Temple's inequality by Wick ordering in two dimensions

(a) A particle in two dimensions has H = −∇² + V with V = x⁴/2 + x³y/5 + y⁴/10 + x² + y² (ħ²/2m = 1). E₀ is its lowest energy. Enclose E₀ from the mean and variance of H in a Gaussian.
(b) As in (a), with V = x⁴/2 + x³y/2 + y⁴/10 + x² + y².

Bounds are rounded outwards (lower ones down, upper ones up), and energy variances are rounded up. Gaps and percentages come from the rounded numbers as printed.

(a) The ground state is unchanged by every reversal of coordinates that keeps V; let E₁ be the next such level. With V₀ = 25x²/16 + 25y²/16,
  V − V₀ = (1/2)(x² + xy/5 − y²/10 − 9/16)² + (19/200)(2xy/19 + y² − 495/152)² + (3/38)(xy + 9/8)² − 81/64
V₀'s first such excited state is the one that grows as x² times its Gaussian, at 5/4 + 5/4 + 5/2 + 5/2 = 15/2, so E₁ ≥ 15/2 − 81/64 > 31/5 = ρ. If E₁ ≥ ρ, then (H − E₀)(H − ρ) ≥ 0, so a state of mean energy η < ρ and variance σ² gives Temple's bounds η − σ²/(ρ − η) ≤ E₀ ≤ η.

If a Gaussian φ² gives x the variance α, the Wick powers :x²: = x² − α, :x³: = x³ − 3αx and :x⁴: = x⁴ − 6αx² + 3α² are orthogonal, with ⟨(:xⁿ:)²⟩ = n!αⁿ. Mixed powers are their products. In them, the constant term of Hφ/φ is η and the rest gives σ².

Take φ = e^(−3x²/4 − y²/2), with variances (1/3, 1/2). Then
  Hφ/φ = x⁴/2 + x³y/5 + y⁴/10 − 5x²/4 + 5/2
    = (1/2):x⁴: + (1/5):x³y: + (1/10):y⁴: − (1/4):x²: + (1/5):xy: + (3/10):y²: + 93/40
  σ² = (1/2)²(8/27) + (1/5)²(1/9) + (1/10)²(3/2) + (1/4)²(2/9) + (1/5)²(1/6) + (3/10)²(1/2) ≤ 0.16
with 46% of that from :x⁴:. So η = 93/40 and E₀ ≥ 93/40 − 0.16/(31/5 − 93/40) = 14159/6200 > 2.283.

Take φ = e^(−3x²/4 − 3y²/5), with variances (1/3, 5/12). Then
  Hφ/φ = x⁴/2 + x³y/5 + y⁴/10 − 5x²/4 − 11y²/25 + 27/10
    = (1/2):x⁴: + (1/5):x³y: + (1/10):y⁴: − (1/4):x²: + (1/5):xy: − (19/100):y²: + 371/160
  σ² = (1/2)²(8/27) + (1/5)²(5/54) + (1/10)²(625/864) + (1/4)²(2/9) + (1/5)²(5/36) + (19/100)²(25/72) ≤ 0.117
with 63% of that from :x⁴:. So η = 371/160 and E₀ ≥ 371/160 − 0.117/(31/5 − 371/160) > 2.288.

So 2.288 ≤ E₀ ≤ 2.319, a gap of 1.3% of the zero-point energy. Numerically (uncertified) E₀ ≈ 2.3056. On the same scale the lower bounds 2.283 and 2.288 miss it by 0.98% and 0.76%, and the upper bounds 2.325 and 2.319 by 0.84% and 0.58%.

(b) With V₀ = x² + y²,
  V − V₀ = (1/2)(x² + xy/2 − y²/3)² + (2/45)(15xy/8 + y²)² + 5x²y²/96
V₀'s first such excited state is the one that grows as x² times its Gaussian, at 1 + 1 + 2 + 2 = 6, so E₁ ≥ 6 = ρ.

Take φ = e^(−x² − y²/2), with variances (1/4, 1/2). Then
  Hφ/φ = x⁴/2 + x³y/2 + y⁴/10 − 3x² + 3
    = (1/2):x⁴: + (1/2):x³y: + (1/10):y⁴: − (9/4):x²: + (3/8):xy: + (3/10):y²: + 387/160
  σ² = (1/2)²(3/32) + (1/2)²(3/64) + (1/10)²(3/2) + (9/4)²(1/8) + (3/8)²(1/8) + (3/10)²(1/2) ≤ 0.746
with 85% of that from :x²:. So η = 387/160 and E₀ ≥ 387/160 − 0.746/(6 − 387/160) > 2.210.

Take φ = e^(−3x²/4 − 5y²/8), with variances (1/3, 2/5). Then
  Hφ/φ = x⁴/2 + x³y/2 + y⁴/10 − 5x²/4 − 9y²/16 + 11/4
    = (1/2):x⁴: + (1/2):x³y: + (1/10):y⁴: − (1/4):x²: + (1/2):xy: − (129/400):y²: + 2323/1000
  σ² = (1/2)²(8/27) + (1/2)²(4/45) + (1/10)²(384/625) + (1/4)²(2/9) + (1/2)²(2/15) + (129/400)²(8/25) ≤ 0.183
with 40% of that from :x⁴:. So η = 2323/1000 and E₀ ≥ 2323/1000 − 0.183/(6 − 2323/1000) > 2.273.

So 2.273 ≤ E₀ ≤ 2.323, a gap of 2.2% of the zero-point energy. Numerically (uncertified) E₀ ≈ 2.2972. On the same scale the lower bounds 2.210 and 2.273 miss it by 3.8% and 1.1%, and the upper bounds 2.419 and 2.323 by 5.3% and 1.1%.